A local average in the hard-core lattice gas on the hyperhoneycomb lattice

The infinite hyperhoneycomb lattice has sites A, B, C and D in each cell (x,y,z). The bonds are A–B, A–B(0,−1,0), A–D(0,0,−1), B–C, C–D, C–D(−1,0,0) and their translates, where a bare letter means cell 0. Each site holds n = 0 or 1 particles. The Boltzmann weight has a factor (1 − nᵢnⱼ) for each bond and (1/2)^nᵢ for each site. Bound ⟨nᵢ⟩ on site B, averaged over the lattice's symmetries, in any periodic Gibbs state.

Bounds are rounded outwards (lower ones down, upper ones up), and the gaps between them come from the printed numbers.

Averaging over lattice symmetries keeps a state Gibbs. In a Gibbs state any finite set of free sites has Boltzmann probabilities given its boundary (the Dobrushin–Lanford–Ruelle equations), but the boundary's distribution is unknown. So any quantity's average lies between its least and greatest conditional mean, and terms that average to zero by symmetry may be added to it first. The tables give these conditional means, with one boundary state for each distinct row of means, and in each ⟨X⟩ is the wanted average. Boundary states that break an exclusion, or leave the free sites no allowed state, cannot occur and are left out.

Let site 0 = A be free, with the boundary 1 = B, 2 = B(0,−1,0), 3 = D(0,0,−1). Take X = n₀ and Y = (n₁ + n₂ + n₃)/3. By symmetry ⟨X⟩ = ⟨Y⟩.
boundary | odds 0:1 | X | Y | X − (1/2)(X − Y) | X − (1/4)(X − Y)
000 | 2:1 | 1/3 | 0 | 1/6 | 1/4
001 | 1:0 | 0 | 1/3 | 1/6 | 0.083
011 | 1:0 | 0 | 2/3 | 0.333 | 0.167
111 | 1:0 | 0 | 1 | 0.500 | 1/4
X − (1/2)(X − Y) is least at 000 and 001, so ⟨X⟩ ≥ 1/6. X − (1/4)(X − Y) is greatest at 000 and 111, so ⟨X⟩ ≤ 1/4.

Let sites 0 = B(0,−1,0) and 1 = A be free, with the boundary 2 = A(0,−1,0), 3 = C(0,−1,0), 4 = B, 5 = D(0,0,−1). Take X = (n₀ + n₁)/2, Y = (n₂ + n₃ + n₄ + n₅)/4, V = (n₀n₅ + n₁n₃)/2 and W = (n₂n₃ + n₄n₅)/2. By symmetry ⟨X⟩ = ⟨Y⟩ and ⟨V⟩ = ⟨W⟩.
boundary | odds 00:01:10 | X | Y | V | W | X − (1/3)(X − Y) + (1/6)(V − W) | X − (1/5)(X − Y) + (1/10)(V − W)
0000 | 2:1:1 | 1/4 | 0 | 0 | 0 | 1/6 | 1/5
0001 | 2:0:1 | 1/6 | 1/4 | 1/6 | 0 | 0.222 | 1/5
0010 | 2:0:1 | 1/6 | 1/4 | 0 | 0 | 0.194 | 0.183
0011 | 2:0:1 | 1/6 | 1/2 | 1/6 | 1/2 | 0.222 | 1/5
0101 | 1:0:0 | 0 | 1/2 | 0 | 0 | 1/6 | 0.100
0111 | 1:0:0 | 0 | 3/4 | 0 | 1/2 | 1/6 | 0.100
1111 | 1:0:0 | 0 | 1 | 0 | 1 | 1/6 | 0.100
X − (1/3)(X − Y) + (1/6)(V − W) is least at 0000, 0101 and two other rows, so ⟨X⟩ ≥ 1/6. X − (1/5)(X − Y) + (1/10)(V − W) is greatest at 0000, 0001 and 0011, so ⟨X⟩ ≤ 1/5.

Let sites 0 = A, 1 = B and 2 = A(0,1,0) be free, with the boundary 3 = B(0,−1,0), 4 = D(0,0,−1), 5 = C, 6 = B(0,1,0), 7 = D(0,1,−1). Take X = (n₀ + n₂)/2, Y = (n₁ + n₃ + n₄ + n₅ + n₆ + n₇)/6, V = n₁ and W = n₅. By symmetry ⟨X⟩ = ⟨Y⟩, ⟨X⟩ = ⟨V⟩ and ⟨X⟩ = ⟨W⟩.
boundary | odds 000:001:010:100:101 | X | Y | V | W | X − (18/23)(X − Y) + (8/23)(X − V) + (5/23)(X − W) | X − (27/46)(X − V) − (2/23)(X − W)
00000 | 4:2:2:2:1 | 3/11 | 1/33 | 2/11 | 0 | 4/23 | 9/46
00001 | 2:0:1:1:0 | 1/8 | 5/24 | 1/4 | 0 | 4/23 | 0.188
00011 | 2:0:1:1:0 | 1/8 | 3/8 | 1/4 | 0 | 0.304 | 0.188
00100 | 4:2:0:2:1 | 1/3 | 1/6 | 0 | 1 | 4/23 | 9/46
00101 | 2:0:0:1:0 | 1/6 | 1/3 | 0 | 1 | 4/23 | 0.141
00111 | 2:0:0:1:0 | 1/6 | 1/2 | 0 | 1 | 0.304 | 0.141
01001 | 2:0:1:0:0 | 0 | 7/18 | 1/3 | 0 | 0.188 | 9/46
01011 | 2:0:1:0:0 | 0 | 5/9 | 1/3 | 0 | 0.319 | 9/46
01101 | 1:0:0:0:0 | 0 | 1/2 | 0 | 1 | 4/23 | 0.087
01111 | 1:0:0:0:0 | 0 | 2/3 | 0 | 1 | 0.304 | 0.087
11011 | 2:0:1:0:0 | 0 | 13/18 | 1/3 | 0 | 0.449 | 9/46
11111 | 1:0:0:0:0 | 0 | 5/6 | 0 | 1 | 0.435 | 0.087
X − (18/23)(X − Y) + (8/23)(X − V) + (5/23)(X − W) is least at 00000, 00001 and three other rows, so ⟨X⟩ ≥ 4/23. X − (27/46)(X − V) − (2/23)(X − W) is greatest at 00000, 00100 and three other rows, so ⟨X⟩ ≤ 9/46.

Using every such identity gives a linear program for the boundary states' probabilities. Each row below adds one set of free sites, which replaces any that it contains. Gaps are relative to |⟨nᵢ⟩|, which is 0.187 at the last row's midpoint.
region added | unknowns | ⟨nᵢ⟩ ≥ | ⟨nᵢ⟩ ≤ | gap | time
each single site | 6 | 0.166 | 0.250 | 45% | 0.01 s
D(0,0,−1), A | 6 | 0.166 | 0.215 | 26% | <0.01 s
B(0,−1,0), A | 16 | 0.166 | 0.196 | 16% | 0.02 s
A, B, A(0,1,0) | 26 | 0.173 | 0.196 | 12% | 0.03 s
B(0,−1,0), C(0,−1,0), A | 44 | 0.182 | 0.196 | 7.5% | 0.07 s
A, B, C, A(0,1,0) | 30 | 0.184 | 0.196 | 6.4% | 0.02 s
D(0,0,−1), D(0,1,−1), A, B, A(0,1,0) | 78 | 0.1847 | 0.1914 | 3.6% | 0.08 s
D(−1,0,0), A, B, C, D, A(0,1,0) | 103 | 0.1850 | 0.1888 | 2.0% | 0.1 s
A, B, C, A(0,1,0), B(0,1,0), C(0,1,0), A(0,2,0) | 231 | 0.1856 | 0.1874 | 0.96% | 0.3 s
A, B, A(0,1,0), B(0,1,0), C(0,1,0), A(0,2,0), B(0,2,0), A(0,3,0) | 639 | 0.1856 | 0.1874 | 0.96% | 2 s

In row 8, the range is [0.1538, 0.2501] from one region and its own symmetries alone, [0.1842, 0.1910] with identities between single sites and [0.1850, 0.1888] with those between pairs. The largest shifts, in total variation, that each neighbour alone can cause in a site's distribution sum to as much as 3×1/3 = 1.00, so Dobrushin's criterion does not apply. With the weight (1/2)^(nᵢ) changed to w^(nᵢ), row 8 gives [0.1158, 0.1163] at w = 1/5, [0.1536, 0.1551] at w = 1/3, [0.2070, 0.2138] at w = 2/3 and [0.2204, 0.2301] at w = 4/5.